Thermal correlation of the spin-½ XXZ model on the diamond lattice at T = 12

The infinite diamond lattice has sites A and B in each cell (x,y,z). The bonds are A–B, A–B(−1,0,0), A–B(0,−1,0), A–B(0,0,−1) and their translates, where a bare letter means cell 0. Each site has Pauli matrices X, Y, Z, and H is the sum of XᵢXⱼ + YᵢYⱼ + 2 ZᵢZⱼ over bonds. Bound ⟨Z₁Z₂⟩, where spin 1 is on A and spin 2 is on B, in any equilibrium state at temperature T = 12 that has all of H's symmetries.

Bounds are rounded outwards (lower ones down, upper ones up), unless marked "about". Gaps come from the printed numbers.

In equilibrium no local operator a can lower the free energy, which gives the energy–entropy balance ⟨a†[H,a]⟩/T ≥ ⟨a†a⟩ ln(⟨a†a⟩/⟨aa†⟩). The right side is convex, and so at least its tangent (1 + t)⟨a†a⟩ − c⟨aa†⟩ whenever c ≥ eᵗ.

Number the nearby sites 3 = B(−1,0,0), 4 = B(0,−1,0), 5 = B(0,0,−1), 6 = A(1,0,0), 7 = A(0,1,0), 8 = A(0,0,1). Then [H, X₁] = −2iZ₁Y₂ + 4iY₁Z₂ − 2iZ₁Y₃ + 4iY₁Z₃ − 2iZ₁Y₄ + 4iY₁Z₄ − 2iZ₁Y₅ + 4iY₁Z₅ and [H, Z₁] = −2iY₁X₂ + 2iX₁Y₂ − 2iY₁X₃ + 2iX₁Y₃ − 2iY₁X₄ + 2iX₁Y₄ − 2iY₁X₅ + 2iX₁Y₅, and so on. Symmetry, with complex conjugation, reduces the averages needed below to m₁ = ⟨Z₁Z₂⟩, m₂ = ⟨X₁X₂⟩, m₃ = ⟨Z₂Z₃⟩ and m₄ = ⟨X₂X₃⟩. Each inequality is scaled to whole numbers.

For a lower bound:
a = X₁X₂ − Y₁Y₂ has ⟨a†a⟩ = 2 + 2m₁, ⟨aa†⟩ = 2 + 2m₁ and ⟨a†[H,a]⟩ = −48m₁ − 24m₂ − 48m₃, and with t = 0, c = 1 gives −2m₁ − m₂ − 2m₃ ≥ 0.
a = X₂ + X₁ + iY₁Z₂ + iZ₁Y₂ has ⟨a†a⟩ = 4 − 4m₁ + 8m₂, ⟨aa†⟩ = 4 + 4m₁ and ⟨a†[H,a]⟩ = 8 − 56m₁ − 32m₂ + 48m₃ − 48m₄, and with t = 1, c = 11/4 gives 11 + 43m₁ − 56m₂ + 12m₃ − 12m₄ ≥ 0.
a = X₂ − X₁ − iY₁Z₂ + iZ₁Y₂ has ⟨a†a⟩ = 4 − 4m₁ − 8m₂, ⟨aa†⟩ = 4 + 4m₁ and ⟨a†[H,a]⟩ = 24 − 72m₁ − 96m₂ + 48m₃ + 48m₄, and with t = 3/2, c = 9/2 gives 5 + 11m₁ + 6m₂ + 2m₃ + 2m₄ ≥ 0.
The positive operator (1 − X₂X₃)(1 − Y₂Y₃) gives 1 − m₃ − 2m₄ ≥ 0.
Added with weights 15, 1, 12, 6, these make 77 + 145m₁ + m₂ ≥ 0. As no m exceeds 1 in size, m₁ ≥ −78/145, about −0.538.

For an upper bound:
a = X₁X₂ + Y₁Y₂ has ⟨a†a⟩ = 2 − 2m₁, ⟨aa†⟩ = 2 − 2m₁ and ⟨a†[H,a]⟩ = −48m₁ − 24m₂ + 48m₃, and with t = 0, c = 1 gives −2m₁ − m₂ + 2m₃ ≥ 0.
a = X₂ + X₁ − iY₁Z₂ − iZ₁Y₂ has ⟨a†a⟩ = 4 + 4m₁, ⟨aa†⟩ = 4 − 4m₁ + 8m₂ and ⟨a†[H,a]⟩ = −8 − 56m₁ − 48m₂ − 48m₃, and with t = 1/8, c = 17/15 gives −19 − 411m₁ + 152m₂ − 120m₃ ≥ 0.
a = X₂ − X₁ + iY₁Z₂ − iZ₁Y₂ has ⟨a†a⟩ = 4 + 4m₁, ⟨aa†⟩ = 4 − 4m₁ − 8m₂ and ⟨a†[H,a]⟩ = −24 − 72m₁ − 48m₂ − 48m₃, and with t = −1/4, c = 11/14 gives −13 − 85m₁ − 72m₂ − 28m₃ ≥ 0.
Added with weights 74, 1, 1, these make −32 − 644m₁ + 6m₂ ≥ 0. As no m exceeds 1 in size, m₁ ≤ −13/322, about −0.040.

Imposing this for every a on k connected sites, at 12 equally spaced t up to ±1.1, with stationarity and positive density matrices on k + 1 sites, is a semidefinite program. Gaps are relative to the size of a 14-site cluster's uncertified −0.17.
k | shapes of k sites | unknown averages | m₁ ≥ | m₁ ≤ | gap | time
1 | 1 | 2 | −1.000 | 0.203 | 708% | 0.1 s
2 | 1 | 4 | −0.531 | −0.051 | 282% | 0.1 s
3 | 1 | 31 | −0.389 | −0.076 | 184% | 0.8 s

At k = 3, the range is [−1.000, 1.000] without the balance inequalities, [−0.975, −0.074] with only the negative t, [−0.389, −0.072] with only the positive t, and [−0.418, −0.073] with four t up to ±0.9. Leaving out stationarity gives [−0.392, −0.076]. At other temperatures, with the t spaced to suit, it is [−0.052, −0.035] at T = 48, [−0.133, −0.058] at T = 24, [−0.865, −0.068] at T = 6 and [−0.976, −0.038] at T = 3.